The scattering length of the Gaussian-screened Coulomb potential in the s wave, bounded by its Born series

In the continuum in three dimensions, H = −∇² + g v(r) (ħ = 1, mass ½), with v(r) = e^(−r²)/r. At zero energy and ℓ = 0 the radial function R approaches 1 − a/r. How tightly do N Born terms confine a at g = −1.4 and g = 10, and what changes with ℓ = 1?

Bounds are rounded outwards (lower ones down, upper ones up), as is the limit on the eigenvalues x, but coefficients in formulas go to the nearest. Percentages, except shares of μ, come from the printed numbers.

In the Born series a = m₀g − m₁g² + m₂g³ − …, each order inserts v and the zero-energy Green function 1/max(r, s) once more. Piecewise Taylor polynomials enclose these nested integrals in 0.3 s:

m₀ = ∫ r² v dr = 1/2 = 0.5
m₁ ≈ 0.2595699, m₂ ≈ 0.1458476, m₃ ≈ 0.08302112, m₄ ≈ 0.04738010, m₅ ≈ 0.02705448, m₆ ≈ 0.01545018

These are moments of a positive measure μ on the eigenvalues x of the Birman–Schwinger kernel K = √v (−∇²)⁻¹ √v, and a = ∫ g dμ/(1 + gx). Here Tr K = √π/2 ≈ 0.88623 and Tr K² ≈ 0.34657, which exceeds each x², so 0 < x < 1/1.69. For g > −1.69, Jensen's inequality for dμ shows that 0.500000g/(1 + 0.519140g) is below a for repulsion and above it for attraction. For x dμ it gives a ≤ 0.500000g − 0.259570g²/(1 + 0.561882g). For (1 − 1.69x)dμ, whose mean is (m₁ − 1.69m₂)/(m₀ − 1.69m₁) ≈ 0.213405, it gives a ≥ 0.0959214g/(1 + 0.213405g) + 0.404079g/(1 + 100g/169). With m₀m₂ − m₁² ≈ 0.0055473, m₀m₃ − m₁m₂ ≈ 0.0036529 and m₁m₃ − m₂² ≈ 0.00027827, the two-point Gauss rule sharpens the first formula to (0.500000g + 0.0696846g²)/(1 + 0.658509g + 0.0501630g²). Decimals are shown rounded, while these formulas, the Born sums and the bounds use unrounded ones. The tables use such rules for N moments, fixing nodes at the ends of the range as needed (Radau, Lobatto), and gaps are relative to a as found by direct integration.

At g = −1.4 the sector has no bound state, since 1.4 < 1.69:
N | Born sum | lower | upper | gap
1 | −0.7000 | −4.08 | −0.70 | 106%
2 | −1.209 | −3.67 | −2.56 | 35%
3 | −1.609 | −3.49 | −3.08 | 13%
4 | −1.928 | −3.37 | −3.1938 | 5.5%
5 | −2.183 | −3.218 | −3.19856 | 0.61%
6 | −2.386 | −3.2002 | −3.1988454 | 0.042%
7 | −2.549 | −3.198883 | −3.19885195 | 0.00097%
Direct integration (uncertified) gives −3.19885216, so the four-term sum misses by 40% and the Gauss rule by 0.16%.

At g = 10 the series diverges, its radius being below m₀/m₁ ≈ 1.926:
N | Born sum | lower | upper | gap
1 | 5.000 | 0.722 | 5.00 | 445%
2 | −20.96 | 0.807 | 1.248 | 46%
3 | 124.9 | 0.890 | 1.079 | 20%
4 | −705.3 | 0.949 | 1.034 | 8.8%
5 | 4033 | 0.9522 | 0.9644 | 1.3%
6 | −23020 | 0.96059 | 0.9637 | 0.32%
7 | 131500 | 0.96065 | 0.960975 | 0.034%
Direct integration (uncertified) gives 0.960919, so the upper bound has 86% of the slack at N = 4.

With ℓ = 1, R approaches r − a/r²:
m₀ = ∫ r⁴ v dr/3 = 1/6 ≈ 0.1666667
m₁ ≈ 0.01143395, m₂ ≈ 0.001112938, m₃ ≈ 0.0001194009
Now Tr K = √π/6 ≈ 0.29541 and Tr K² ≈ 0.017047, so 0 < x < 1/7.6. For g > −7.6, 0.111332g/(1 + 0.0373032g) + 0.0553351g/(1 + 5g/38) ≤ a ≤ 0.166667g − 0.0114340g²/(1 + 0.0973362g). At g = −1.4 that is −0.259415 ≤ a ≤ −0.259279, around the integrated −0.2593412, a gap of 0.052% instead of 13%. The Gauss rule (0.166667g + 0.0104056g²)/(1 + 0.131037g + 0.00231202g²) gives a ≤ −0.2593395. Numerically, the largest x is 1/8.794 instead of 1/1.751, and its share of μ 47% instead of 89%.